Closed walks for free fermions on a graph of ten sites and 13 bonds

Each site has one fermion mode, and the number of particles is free. Enclose the lowest eigenvalue E₀ of
  (a) H = (−c₁†c₂ − c₁†c₃ − c₂†c₄ − c₃†c₄ + c₃†c₅ − c₄†c₆ − c₄†c₇ − c₅†c₇ − c₅†c₈ − c₆†c₉ − c₇†c₉ − c₇†c₁₀ − c₈†c₁₀ + h.c.)
  (b) H = (−2c₁†c₂ + c₁†c₃ − c₂†c₄ + c₃†c₄ − 2c₃†c₅ − c₄†c₆ + c₄†c₇ + c₅†c₇ + c₅†c₈ − c₆†c₉ − c₇†c₉ − c₇†c₁₀ − 2c₈†c₁₀ + h.c.) − c₁†c₁ − c₂†c₂ − c₃†c₃ − c₄†c₄ − c₅†c₅ − c₆†c₆ − c₇†c₇ − c₈†c₈ − c₉†c₉ − c₁₀†c₁₀

Bounds, including intermediate ones, are rounded outwards (lower ones down, upper ones up). Percentages come from the rounded numbers as printed.

(a) Let T be the one-particle matrix. Filling its negative levels gives E₀ = (tr T − S)/2, with S = tr |T|. S is bounded through the traces of powers of T, which are sums over closed walks. Here tr T = 0. Applied to each site's unit vector, T, T² and T³ give
  site 1 (and 8, in another order): (0, −1, −1, 0, 0, 0, 0, 0, 0, 0), (2, 0, 0, 2, −1, 0, 0, 0, 0, 0), (0, −4, −5, 0, 0, −2, −1, 1, 0, 0)
  site 2 (and 10): (−1, 0, 0, −1, 0, 0, 0, 0, 0, 0), (0, 2, 2, 0, 0, 1, 1, 0, 0, 0), (−4, 0, 0, −6, 1, 0, 0, 0, −2, −1)
  site 3 (and 5): (−1, 0, 0, −1, 1, 0, 0, 0, 0, 0), (0, 2, 3, 0, 0, 1, 0, −1, 0, 0), (−5, 0, 0, −6, 4, 0, 0, 0, −1, 1)
  site 4 (and 7): (0, −1, −1, 0, 0, −1, −1, 0, 0, 0), (2, 0, 0, 4, 0, 0, 0, 0, 2, 1), (0, −6, −6, 0, 0, −6, −7, −1, 0, 0)
  site 6 (and 9): (0, 0, 0, −1, 0, 0, 0, 0, −1, 0), (0, 1, 1, 0, 0, 2, 2, 0, 0, 0), (−2, 0, 0, −6, −1, 0, 0, 0, −4, −2)
Their squared norms add up to tr T² = 2·2 + 2·2 + 2·3 + 2·4 + 2·2 = 26, tr T⁴ = 2·9 + 2·10 + 2·15 + 2·25 + 2·10 = 138 and tr T⁶ = 2·47 + 2·58 + 2·79 + 2·158 + 2·61 = 806. By Hölder's inequality, √((tr T²)³/tr T⁴) ≤ S ≤ √(n tr T²) for n sites. That is √(26³/138) ≤ S ≤ √(10·26), or 11.2854 ≤ S ≤ 16.1246.

By the rows' sums of absolute values, every level has a size x between 0 and 4. Sum over the levels a polynomial that is nonnegative there, and whose only odd power is x:
  (2x − 3)²(4 − x)(x + 7) = −4x⁴ + 139x² − 363x + 252, so S ≤ (−4·138 + 139·26 + 252·10)/363 = 5582/363 ≤ 15.3775
  (2x² − 6x + 3)²(2x² + 12x + 21) = 8x⁶ − 108x⁴ + 594x² − 648x + 189, so S ≤ (8·806 − 108·138 + 594·26 + 189·10)/648 = 4439/324 ≤ 13.7007
  x(2x − 5)²(4 − x)(36x² + 324x + 845) = −144x⁶ + 4504x⁴ − 56325x² + 84500x, so S ≥ (144·806 − 4504·138 + 56325·26)/84500 ≥ 11.3486
Finally, E₀ = −S/2.

Hence −6.8504 ≤ E₀ ≤ −5.6743, a gap of 21% of the upper bound's depth below the spectrum's mean (at 0). Numerically (uncertified) E₀ ≈ −6.3833, so the upper bound has 60% of the slack.

(b) Here tr T = −10. Applied to each site's unit vector, T, T² and T³ give
  site 1 (and 8): (−1, −2, 1, 0, 0, 0, 0, 0, 0, 0), (6, 4, −2, 3, −2, 0, 0, 0, 0, 0), (−16, −19, 15, −9, 6, −3, 1, −2, 0, 0)
  site 2 (and 10): (−2, −1, 0, −1, 0, 0, 0, 0, 0, 0), (4, 6, −3, 2, 0, 1, −1, 0, 0, 0), (−19, −16, 9, −13, 5, −3, 3, 0, 0, 1)
  site 3 (and 5): (1, 0, −1, 1, −2, 0, 0, 0, 0, 0), (−2, −3, 7, −2, 4, −1, −1, −2, 0, 0), (15, 9, −19, 12, −21, 3, 3, 6, 2, 5)
  site 4 (and 7): (0, −1, 1, −1, 0, −1, 1, 0, 0, 0), (3, 2, −2, 5, −1, 2, −2, 0, 0, −1), (−9, −13, 12, −13, 3, −7, 7, 1, 0, 3)
  site 6 (and 9): (0, 0, 0, −1, 0, −1, 0, 0, −1, 0), (0, 1, −1, 2, 0, 3, 0, 0, 2, 0), (−3, −3, 3, −7, 2, −7, 0, 0, −5, 0)
So tr T² = 2·6 + 2·6 + 2·7 + 2·5 + 2·3 = 54, tr T⁴ = 2·69 + 2·67 + 2·88 + 2·52 + 2·19 = 590 and tr T⁶ = 2·973 + 2·911 + 2·1335 + 2·680 + 2·154 = 8106. By Hölder's inequality, √(54³/590) ≤ S ≤ √(10·54), or 16.3367 ≤ S ≤ 23.2380.

Now x ≤ 5:
  (x − 2)²(5 − x)(x + 9) = −x⁴ + 57x² − 196x + 180, so S ≤ (−590 + 57·54 + 180·10)/196 = 1072/49 ≤ 21.8776
  (x² − 5x + 5)²(x² + 10x + 30) = x⁶ − 35x⁴ + 575x² − 1250x + 750, so S ≤ (8106 − 35·590 + 575·54 + 750·10)/1250 = 20.8048
  x(x − 3)²(5 − x)(11x² + 121x + 384) = −11x⁶ + 518x⁴ − 9531x² + 17280x, so S ≥ (11·8106 − 518·590 + 9531·54)/17280 ≥ 17.2581
Finally, E₀ = (−10 − S)/2.

Hence −15.4024 ≤ E₀ ≤ −13.6290, a gap of 21% of the upper bound's depth below the spectrum's mean (at −5). Numerically E₀ ≈ −14.6404, so the upper bound has 57% of the slack.